Local energies of the spin-½ Ising–Heisenberg comb

Each cell n ∈ ℤ has spins aₙ and bₙ of length ½ (ħ = 1), and

H = Σₙ [aᶻₙaᶻₙ₊₁ + 2 aₙ·bₙ].

Bound the ground-state energy per cell, e, by Barta's inequality with Jastrow functions.

Bounds are rounded outwards (lower ones down, upper ones and ⟨H⟩ up), but a fraction's decimal after ≈ is rounded to the nearest. Gaps come from the printed bounds.

Turning every aₙ by π about z leaves no positive off-diagonal element. The ground state is then nonnegative, so for any ψ > 0, e is an average of the local energy Hψ/ψ per cell over configurations, and at least its minimum. A pattern lists the sites in the order a₁, b₁, a₂, … and repeats.

For ψ = 1 the local energy is 0.75 on ↑↑, −1.25 on ↑↓, −0.25 on ↑↑↑↓, −0.75 on ↑↑↓↑, −1.75 on ↑↓↓↑ and −19/12 on ↑↓↑↓↓↑, and a search of all patterns finds nothing lower than −1.75.

For ψ = Πₙ u^(2 bᶻₙaᶻₙ₊₁), lowering aᶻₙ and raising bᶻₙ multiplies ψ by u^(−2bᶻₙ₋₁ + 2aᶻₙ₊₁) (with the values before the move).

pattern | local energy | at u = 9/8
↑↑ | 0.75 | 0.7500
↑↓ | −0.25 − u² | −1.5156
↑↑↑↓ | −0.25 | −0.2500
↑↑↓↑ | −0.75 | −0.7500
↑↓↓↑ | −0.75 − u⁻² | −1.5401
↑↓↑↓↓↑ | −1.25 − (1/3)u⁻² | −1.5134

Each piece of the local energy depends on at most four consecutive spins, so a configuration is a path through overlapping words, and the lowest is a cycle. The table shows a few, including the lowest from a search of them all, the pattern ↑↓↓↑, so e ≥ −499/324 ≈ −1.5401.

A matrix-product state of bond dimension 8 gives e ≤ −1.51568. Each row below optimizes one factor for every product of z components of its type and of even degree. Distances count places in the order above. The factors printed above were simplified, so a row of the same type can do better. A gap is the distance to −1.51568 as a fraction of |e| ≈ 1.51568.

products | factors | e ≥ | gap | some lowest patterns | ⟨H⟩ in ψ | time
pairs, distance ≤ 1 | 2 | −1.531 | 1.0% | ↓↑, ↑↓↓↑ | −0.492 | 0.01 s
pairs, distance ≤ 2 | 4 | −1.531 | 1.0% | ↓↑, ↑↓↓↑ | −0.509 | 0.01 s
pairs, distance ≤ 3 | 6 | −1.5176 | 0.13% | ↑↓↓↑, ↑↓↑↓↓↑↓↑, ↑↓↑↓↑↓↓↑↓↑↓↑ | −0.507 | 0.02 s
pairs, distance ≤ 4 | 8 | −1.5176 | 0.13% | ↑↓↓↑, ↑↓↑↓↓↑↓↑, ↑↓↑↓↑↓↓↑↓↑↓↑ | −0.507 | 0.01 s
pairs, distance ≤ 5 | 10 | −1.51614 | 0.030% | ↑↓↓↑, ↑↓↑↓↑↓↓↑, ↑↓↑↓↓↑↓↑ | −0.507 | 0.07 s
pairs, distance ≤ 6 | 12 | −1.51614 | 0.030% | ↑↓↓↑, ↑↓↑↓↑↓↓↑, ↑↓↑↓↓↑↓↑ | not computed | 0.2 s
degree ≤ 4, distance ≤ 3 | 8 | −1.5176 | 0.13% | ↑↓↓↑, ↑↓↑↓↓↑↓↑, ↑↓↑↓↑↓↓↑↓↑↓↑ | −0.507 | 0.01 s
degree ≤ 4, distance ≤ 4 | 16 | −1.5176 | 0.13% | ↑↓↓↑, ↑↓↑↓↓↑↓↑, ↑↓↑↓↑↓↓↑↓↑↓↑ | −0.504 | 0.02 s

So local energies and that state give −1.51614 ≤ e ≤ −1.51568. The lower bound comes from the optimized factors of the row “pairs, distance ≤ 5”, by a separate certificate that is not printed. For comparison, locally translation-invariant density matrices on eight spins give e ≥ −1.51599 (0.3 s), a gap of 0.00031, which is 1.5 times narrower than the 0.00046 of local energies. Altogether, with those density matrices, −1.51599 ≤ e ≤ −1.51568.